Bounds on the charge gap of an acyclic C₁₁H₁₃ non-Kekulé triradical in the Pariser–Parr–Pople model

The molecule is C₁₁H₁₃, with the SMILES [CH2]C(=C)C(C([CH2])=C)=C([CH2])C=C. Its 11 carbons, numbered in that order, have one π orbital each, and the 10 bonds are 1–2–3, 4–5–6, 8–9, 10–11, 2–4, 4–8, 5–7 and 8–10. The Hamiltonian is H = −t Σ hᵢⱼ + U Σ nᵢ↑nᵢ↓ + Σ Vᵢⱼ(nᵢ − 1)(nⱼ − 1), where hᵢⱼ = Σσ (c†ᵢσ cⱼσ + h.c.) hops along a bond. Here t = 2.4 eV and U = 11.26 eV. The geometry is idealized as flat, with bonds of 1.4 Å and 120° angles; 1–2–4–5, 2–4–5–7, 2–4–8–9 and 4–8–10–11 are trans. The last sum has each pair of atoms once. At r Å apart, Vᵢⱼ is Ohno's form U/√(1 + (Ur/14.4)²) rounded to 0.01 eV, which at the shortest distances gives 7.59 eV at 1.40 Å, 5.25 eV at 2.425 Å and 4.68 eV at 2.80 Å.

E(N) is the lowest energy of this finite lattice model with N π electrons and any spin. We bound Δ = E(12) + E(10) − 2E(11), the model's ionization energy less its electron affinity.

Bounds are rounded outwards (lower ones down, upper ones up). Differences and percentages come from the printed numbers.

The Hückel levels are ±5.4126, ±3.7397, ±3.3941, ±1.6729 and 0 (three times) eV, so 11 free electrons leave an open shell, with three in the three orbitals at 0 eV. The interaction alone is least for occupations such as 11111111110, 11111111111 and 21111111111, with 10, 11 and 12 electrons. The graph is bipartite, so particle–hole symmetry gives E(12) = E(10) + 11.26 eV.

energy | N = 10 | N = 11 | N = 12 | second difference
free electrons | −28.4386 | −28.4386 | −28.4386 | 0.0000
least interaction energy | 0 | 0 | 11.26 | 11.26
best determinant found (upper bounds) | −21.246 | −19.261 | −9.986 | 7.290
Lanczos vector (upper bounds) | −22.466 | −20.313 | −11.206 | 6.954

The Lanczos vectors have spins 0, 3/2 and 0. To prove Δ > 0, lower bounds on E(10) and E(12) must add up to more than 2×(−20.313) = −40.626 eV. For each N we minimize ⟨H⟩ over moments for which ⟨A†B⟩ is a positive semidefinite matrix and ⟨A†(Σnᵢ − N)⟩ = 0, and verify the dual solution in interval arithmetic. For N = 11 every multiplet has a member with total Sᶻ = ½, so that is fixed too. Rung 0 draws A and B from 1, cᵢσ, nᵢ, nᵢ↑nᵢ↓, cᵢ↑cᵢ↓ and the spins Sᵢ, and each later rung adds a family, all together with adjoints, spin-rotated images and i ↔ j.

rung | added | most moments | seconds | E(10) ≥ | E(11) ≥ | E(12) ≥ | Δ ≥ | Δ ≤
0 | – | 462 | 0.7 | −29.817 | −28.439 | −18.557 | −7.748 | 23.206
1 | nᵢ↓cᵢ↑ on the 11 atoms | 627 | 1.3 | −26.980 | −24.108 | −15.720 | −2.074 | 14.544
2 | c†ᵢσ cⱼσ′ and cᵢσ cⱼσ′ on the 10 bonds | 1417 | 6.7 | −24.354 | −21.525 | −13.094 | 3.178 | 9.378
3 | Sᶻᵢcⱼ↑ + S⁻ᵢcⱼ↓ on the 10 bonds | 1905 | 14 | −23.698 | −20.937 | −12.438 | 4.490 | 8.202
4 | nᵢcⱼ↑ on the 10 bonds | 2662 | 37 | −23.517 | −20.804 | −12.257 | 4.852 | 7.936
5 | c†ⱼ↓cᵢ↑cᵢ↓ on the 10 bonds | 3675 | 77 | −23.395 | −20.732 | −12.135 | 5.096 | 7.792

Rung 2 is the first to prove Δ > 0. By the last, 11 electrons are favoured over both 10 and 12 for every chemical potential between −20.313 + 23.395 = 3.082 and −12.135 + 20.313 = 8.178 eV. The last brackets on the three energies are 0.929, 0.419 and 0.929 eV wide, which makes that on Δ 2.696 eV wide, or 39% of the trial states' |Δ|.

Rung 4 gives these bounds when it is told less about the sector.

rung 4 with | E(10) ≥ | E(11) ≥ | E(12) ≥ | Δ ≥ | Δ ≤
no condition on Sᶻ | −23.517 | −20.842 | −12.257 | 4.852 | 8.012
only ⟨Σnᵢ⟩ = N | −23.517 | −20.842 | −12.257 | 4.852 | 8.012

These are some of the last rung's uncertified moments, with the trial states' in brackets.

moment | N = 10 | N = 11 | N = 12
⟨n₁⟩ | 0.833 (0.866) | 1.000 (1.000) | 1.167 (1.134)
⟨n₂⟩ | 0.995 (1.043) | 1.000 (1.000) | 1.005 (0.957)
⟨n₃⟩ | 0.851 (0.885) | 1.000 (1.000) | 1.149 (1.115)
⟨n₄⟩ | 0.911 (0.674) | 1.000 (1.000) | 1.089 (1.327)
⟨n₅⟩ | 0.997 (1.046) | 1.000 (1.000) | 1.003 (0.954)
⟨n₆⟩ | 0.851 (0.864) | 1.000 (1.000) | 1.149 (1.136)
⟨n₇⟩ | 0.862 (0.897) | 1.000 (1.000) | 1.138 (1.103)
Σ⟨nᵢ↑nᵢ↓⟩ | 1.341 (1.442) | 1.619 (1.661) | 2.341 (2.442)

For the plain Hubbard model on the same graph, in units of t, rung 3 gives:

model | E(10) | E(11) | E(12) | Δ ≥ | trial Δ | Δ ≤
Hubbard, U = 1t | [−10.140, −10.012] | [−9.782, −9.698] | [−9.140, −9.012] | 0.116 | 0.372 | 0.540
Hubbard, U = 2t | [−8.854, −8.586] | [−8.118, −7.948] | [−6.854, −6.586] | 0.188 | 0.724 | 1.064
Hubbard, U = 4t | [−7.154, −6.667] | [−5.788, −5.506] | [−3.154, −2.667] | 0.704 | 1.678 | 2.242